The hyperfine ground state of a quantum dot with 110 nuclei

A spin 1/2, S₁, has H = Σ A S₁·I (model values, MHz) with 4 × ¹¹⁵In (I = 9/2, A = 60), 6 × ⁷⁵As (I = 3/2, A = 5) and 100 × ⁷⁵As (I = 3/2, A = 1). Bound the lowest energy E₀.

Bounds are rounded outwards (lower ones down, upper ones up), term by term in the sums for δ. Errors come from the printed bounds.

E₀ is at least the sum of the minima of H's parts, and for spins a ≤ b a dot product lies between −a(b+1) and ab. Nucleus by nucleus, E₀ ≥ −4×60×(1/2)×(9/2 + 1) − 6×5×(1/2)×(3/2 + 1) − 100×1×(1/2)×(3/2 + 1) = −822.5.

Call the groups' total spins S₂ to S₄. A star of bonds has no sign problem, so by Perron–Frobenius the ground state has each at its largest size, K = 4×9/2 = 18 for S₂, 6×3/2 = 9 for S₃ and 100×3/2 = 150 for S₄. Lieb–Mattis gives its total spin, S = |18 + 9 + 150 − 1/2| = 353/2. The collinear state gives E₀ ≤ −(1/2)×(60×18 + 5×9 + 1×150) = −637.5, and group by group E₀ ≥ −60×(1/2)×(18 + 1) − 5×(1/2)×(9 + 1) − 1×(1/2)×(150 + 1) = −670.5.

Slice the couplings into nested layers, each with one coupling to a sum of spins S(…):
  55 S₁·S₂ ≥ −55×(1/2)×(18 + 1) = −522.5
  4 S₁·S(2,3) ≥ −4×(1/2)×(27 + 1) = −56
  S₁·S(2,3,4) ≥ −1×(1/2)×(177 + 1) = −89
So E₀ ≥ −667.5.

For spin 1/2 and A > 0 the ground state has every group up and the central spin down, mixed with single flip-flops. Its energy is −ΣAK/2 − δ, where the secular equation reads δ = Σ A²K/(2ΣAK + 2δ − A). Here 2ΣAK = 2550 and A²K = 60²×18 = 64800, 5²×9 = 225, 1²×150 = 150. The right side falls with δ, so upper and lower bounds alternate, starting from half the largest A:
  δ ≤ 30 gives δ ≥ 64800/2550 + 225/2605 + 150/2609 ≥ 25.41 + 0.08 + 0.05 = 25.54
  δ ≥ 25.54 gives δ ≤ 64800/2541.08 + 225/2596.08 + 150/2600.08 ≤ 25.51 + 0.09 + 0.06 = 25.66
So E₀ ≥ −(2550/4 + 25.66) = −663.16, and E₀ ≤ −663.04.

From above, couple spins of sizes a and b to c (a ⊗ b → c), step by step. In a coupled state Sᵢ acts as gᵢS(X) (projection theorem), with g = 1 at first. Joining X to Y adds the energy G times the product S(X)·S(Y), where G = Σ A gᵢgⱼ over the bonds between them:
  Align S(3,4) to 159: g = 3/53 for spin 9 and 50/53 for spin 150.
  S₁ with S₂, 1/2 ⊗ 18 → 35/2: product (323.75 − 0.75 − 342)/2 = −9.5, G = 60, energy −570; g scales by (0.75 − 9.5)/323.75 = −1/37 and 38/37.
  S(1,2) with S(3,4), 35/2 ⊗ 159 → 353/2: product (31328.75 − 323.75 − 25440)/2 = 2782.5, G = 5×(−1/37)×(3/53) + 1×(−1/37)×(50/53) = −65/1961, energy −6825/74.
So E₀ ≤ −570 − 6825/74 = −49005/74, with S = 353/2.

Diagonalizing 4 states certifies −663.144 ≤ E₀ ≤ −663.143 MHz. Measured from the upper end, and relative to the 25.643 that it gains below the collinear state, the errors are 621% for nuclei, 29% for groups, 17% for layers, 0.066% for δ's lower bound on E₀ and 3.6% for the coupled state. At total Sᶻ = 353/2, ⟨Sᶻ⟩ ≈ −0.480 for S₁, 17.980 for S₂, 9.000 for S₃ and 150.000 for S₄.